Two-electron density-matrix bounds for hydrogen selenide (H₂Se), (6e, 5o)

The model geometry is C2v, with these bond lengths in Å: each Se–H 1.47. Angle: H1–Se–H2 91°. H is the Coulomb Hamiltonian of 6 electrons in the 5 natural orbitals of a ¹A₁ CASSCF/cc-pVTZ solution, with 15 inner orbitals (8 a₁, 1 a₂, 3 b₁, 3 b₂) kept full. This finite model is defined by its integrals in double precision, and its lower bounds say nothing about the continuum.

Orbitals (C2v labels; main atomic weights):
1 (b₁): Se 4pπ
2 (a₁): σ(Se–H); Se 4p 62%, H 1s 37%
3 (b₂): σ(Se–H); Se 4p 49%, H 1s 49%
4 (b₂): σ*(Se–H); Se 4p 49%, H 1s 49%
5 (a₁): σ*(Se–H); H 1s 49%, Se 4p 32%

The determinant Φ with occupations |22200⟩ lies at −2401.0477 hartree. E is H's lowest singlet eigenvalue, in millihartree (mEh) from there, and −E will be called the correlation energy. How closely does each positivity condition bound E, and what does it forbid?

Energy bounds are rounded outwards (lower ones down, upper ones up). The gaps and percentages that follow come from the printed numbers, and are rounded down where marked ≥.

⟨H⟩ is linear in the one- and two-electron density matrices (the moments), so its minimum under conditions that every state obeys is a lower bound, here certified in interval arithmetic. The minimizing moments are called the optimum. With annihilators a, occupations n = a†a and their total N, ⟨B†B⟩ ≥ 0 for any linear combination B of monomials aa (D), a†a† (Q) or a†a (G). For aaa (T1) or a†aa (T2), the three-electron terms cancel in ⟨B†B + BB†⟩ ≥ 0. The moments are spin-invariant, and obey the sum rules ⟨X(N − 6)⟩ = ⟨XS_z⟩ = 0 for X = 1 or a†a. So the 6 electrons form 6 singlet and 9 triplet pairs, and the 4 holes 3 and 3. The 70 distinct moments fill blocks of these sizes.
operators | A₁ | A₂ | B₁ | B₂
D, Q, spin 0 | 7 | 2 | 2 | 4
D, Q, spin 1 | 2 | 2 | 2 | 4
G, spin 0 | 9 | 4 | 4 | 8
G, spin 1 | 9 | 4 | 4 | 8
T1, spin 1/2 | 12 | 8 | 8 | 12
T1, spin 3/2 | 2 | 4 | 2 | 2
T2, spin 1/2 | 38 | 24 | 25 | 38
T2, spin 3/2 | 14 | 12 | 10 | 14

H couples Φ by V = 128 mEh to a function with occupations |21111⟩ that lies Δ = 1371 above it, so those two alone reach about Δ/2 − √(V² + Δ²/4) = −12. Full CI (18 ¹A₁ functions) gives a state Ψ with the leading weights |22200⟩ 0.971, |21111⟩ 0.012, |22020⟩ 0.0064, |20202⟩ 0.0036, |22002⟩ 0.0028, |20220⟩ 0.0027 and occupations 1.999, 1.975, 1.969, 0.031, 0.027. Ψ proves E ≤ −34.4383 and is numerically exact, so a lower bound's gap to that is its own slack. Among cheaper upper bounds, CISD (11 functions) gives −33.95 and CISDT (15 functions) gives −33.96.

In the ladder, Pauli caps each spin orbital at one electron. An eigenvalue is the least value of a condition's mean square over B with coefficients of norm 1, and the last column has those below −10⁻⁵ of the next two conditions, at each optimum.
conditions | E ≥ | gap | gap over −E | seconds | eigenvalues
D | −1235 | 1200.5617 | 3486% | 0.01 | Q −2.0, G −6.0
D+Pauli | −499 | 464.5617 | 1349% | 0.01 | Q −1.0, G −1.5
DQ | −48.25 | 13.8117 | 40% | 0.01 | G −0.11, T1 −0.045
DG | −36.96 | 2.5217 | 7.3% | 0.02 | Q −0.018, T1 −0.0085
DQG | −35.319 | 0.8807 | 2.6% | 0.02 | T1 −0.0019, T2 −0.0035
DQG+T1 | −34.4716 | 0.0333 | 0.097% | 0.04 | T2 −0.00010
DQG+T2 | −34.4390 | 0.0007 | 0.0020% | 0.08 | –
DQG+T1+T2 | −34.4390 | 0.0007 | 0.0020% | 0.09 | –

D alone lets orbital 3 [σ(Se–H)] hold 2.90 electrons, and Pauli closes 61% of the D gap.

The D+Pauli optimum violates Q, for example on orbital 1 [Se 4pπ]. For B = a†₁↑a†₁↓, B†B = (1−n₁↑)(1−n₁↓) = 1 − n₁↑ − n₁↓ + n₁↑n₁↓ has the mean 0.001 in Ψ, but −0.964 in that optimum. In all, Q closes 97% of the D+Pauli gap. Imposing this inequality alone gives E ≥ −488, or 2.4% of the gain from Q.

The DQ optimum violates G, for example on orbitals 2, 3 [σ(Se–H)]. Take B₁ = a†₃↑a₂↓ and B₂ = a†₂↑a₃↓.
rounded mean of | Ψ | DQ
B₁†B₁ = n₂↓(1−n₃↑) = n₂↓ − n₂↓n₃↑ | 0.009 | −0.002
B₂†B₂ = (1−n₂↑)n₃↓ = n₃↓ − n₂↑n₃↓ | 0.006 | −0.003
B₁†B₂ = a†₂↓a₃↑a†₂↑a₃↓ = −a†₂↑a†₂↓a₃↓a₃↑ | −0.007 | −0.014
The last column's −0.003 for B₂ is already impossible, and the cross term makes it worse. For B = B₁ + B₂, ⟨B†B⟩ = −0.002 − 0.003 − 2×0.014 = −0.033, against 0.001 in Ψ. In all, G closes 94% of the DQ gap. Imposing this 2×2 block alone gives E ≥ −44.00, or 33% of the gain from G. All of G on these 2 orbitals gives E ≥ −41.79, or 50% of that gain.

The DG optimum violates Q, for example on orbitals 1 [Se 4pπ], 3 [σ(Se–H)] and 4 [σ*(Se–H)]. Take B₁ = a†₃↑a†₄↓ and B₂ = a†₁↑a†₁↓.
rounded mean of | Ψ | DG
B₁†B₁ = (1−n₃↑)(1−n₄↓) = 1 − n₃↑ − n₄↓ + n₃↑n₄↓ | 0.0059 | 0.0030
B₂†B₂ = (1−n₁↑)(1−n₁↓) = 1 − n₁↑ − n₁↓ + n₁↑n₁↓ | 0.0006 | 0.0002
B₁†B₂ = a₄↓a₃↑a†₁↑a†₁↓ = a†₁↑a†₁↓a₄↓a₃↑ | 0.0001 | −0.0049
In the last column the cross term's size exceeds the Cauchy–Schwarz limit √(0.0030×0.0002) = 0.0008. For B = B₁ + B₂, ⟨B†B⟩ = 0.0030 + 0.0002 − 2×0.0049 = −0.0066, against 0.0067 in Ψ. In all, Q closes 65% of the DG gap. Imposing this 2×2 block alone gives E ≥ −36.84, or 7.3% of the gain from Q. All of Q on these 3 orbitals gives E ≥ −36.63, or 20% of that gain.

The DQG optimum violates T1, for example on orbitals 2, 3 [σ(Se–H)] and 4, 5 [σ*(Se–H)]. Take B₁ = a₄↓a₄↑a₂↑ and B₂ = a₅↓a₄↑a₃↑ (braces are anticommutators).
rounded mean of | Ψ | DQG
{B₁†, B₁} = n₂↑n₄↑n₄↓ + (1−n₂↑)(1−n₄↑)(1−n₄↓) = 1 − n₂↑ − n₄↑ − n₄↓ + n₂↑n₄↑ + n₂↑n₄↓ + n₄↑n₄↓ | 0.0101 | 0.0138
{B₂†, B₂} = n₃↑n₄↑n₅↓ + (1−n₃↑)(1−n₄↑)(1−n₅↓) | 0.0063 | 0.0043
{B₁†, B₂} = [n₄↑ + (1−n₄↑)]a†₂↑a†₄↓a₅↓a₃↑ = a†₂↑a†₄↓a₅↓a₃↑ | 0.0078 | 0.0088
In the last column the cross term's size exceeds the Cauchy–Schwarz limit √(0.0138×0.0043) = 0.0077. For B = B₁ − 2B₂, ⟨B†B + BB†⟩ = 0.0138 + 4×0.0043 − 4×0.0088 = −0.0042, against 0.0041 in Ψ. In all, T1 closes 96% of the DQG gap. Imposing this 2×2 block alone gives E ≥ −35.061, or 30% of the gain from T1. All of T1 on these 4 orbitals gives E ≥ −34.761, or 66% of that gain.

The DQG optimum violates T2, for example on orbitals 2, 3 [σ(Se–H)] and 4, 5 [σ*(Se–H)]. Take B₁ = a†₅↓a₄↑a₂↓ and B₂ = a†₅↓a₅↑a₃↓.
rounded mean of | Ψ | DQG
{B₁†, B₁} = n₂↓n₄↑(1−n₅↓) + (1−n₂↓)(1−n₄↑)n₅↓ = n₅↓ + n₂↓n₄↑ − n₂↓n₅↓ − n₄↑n₅↓ | 0.0101 | 0.0137
{B₂†, B₂} = n₃↓n₅↑(1−n₅↓) + (1−n₃↓)(1−n₅↑)n₅↓ | 0.0063 | 0.0039
{B₁†, B₂} = [(1−n₅↓) + n₅↓]a†₂↓a†₄↑a₅↑a₃↓ = a†₂↓a†₄↑a₅↑a₃↓ | 0.0078 | 0.0088
In the last column the cross term's size exceeds the Cauchy–Schwarz limit √(0.0137×0.0039) = 0.0073. For B = B₁ − 2B₂, ⟨B†B + BB†⟩ = 0.0137 + 4×0.0039 − 4×0.0088 = −0.0059, against 0.0041 in Ψ. In all, T2 closes 99.9% of the DQG gap. Imposing this 2×2 block alone gives E ≥ −35.067, or 29% of the gain from T2. All of T2 on these 4 orbitals gives E ≥ −34.4938, or 94% of that gain.

The DQG+T1 optimum violates T2, for example on orbitals 4, 5 [σ*(Se–H)]. For B = a†₅↓a₅↑a₄↑, {B†, B} = n₄↑n₅↑(1−n₅↓) + (1−n₄↑)(1−n₅↑)n₅↓ = n₅↓ + n₄↑n₅↑ − n₄↑n₅↓ − n₅↑n₅↓ has the mean 0.000002 in Ψ, but −0.000015 in that optimum. In all, T2 closes 98% of the DQG+T1 gap. Imposing this inequality alone gives E ≥ −34.4700, or 4.9% of the gain from T2. All of T2 on these 2 orbitals gives E ≥ −34.4700, or 4.9% of that gain.

The optima's moments, here and above, are uncertified. In this selection, n with no arrow counts both spins, and S is an orbital's spin.
rounded mean of | Ψ | DQG+T1+T2 | DQG+T1 | DQG | DQ
n₁ | 1.999 | 1.999 | 1.999 | 1.999 | 1.998
n₂ | 1.975 | 1.975 | 1.975 | 1.974 | 1.966
n₃ | 1.969 | 1.969 | 1.969 | 1.968 | 1.965
n₄ | 0.031 | 0.031 | 0.031 | 0.033 | 0.037
n₅ | 0.027 | 0.027 | 0.027 | 0.027 | 0.035
a†₄↑a†₄↓a₃↓a₃↑ | −0.080 | −0.080 | −0.080 | −0.096 | −0.102
a†₅↑a†₅↓a₂↓a₂↑ | −0.060 | −0.060 | −0.060 | −0.077 | −0.097
a†₅↑a†₅↓a₃↓a₃↑ | −0.053 | −0.053 | −0.053 | −0.049 | −0.065
S₂·S₃ | −0.009 | −0.009 | −0.009 | −0.007 | −0.004

So −34.4390 ≤ E ≤ −34.4383. CISD provably holds at least 33.95/35.319 ≥ 96.1% of the correlation energy by DQG, and 33.95/34.4390 ≥ 98.5% by DQG+T1+T2.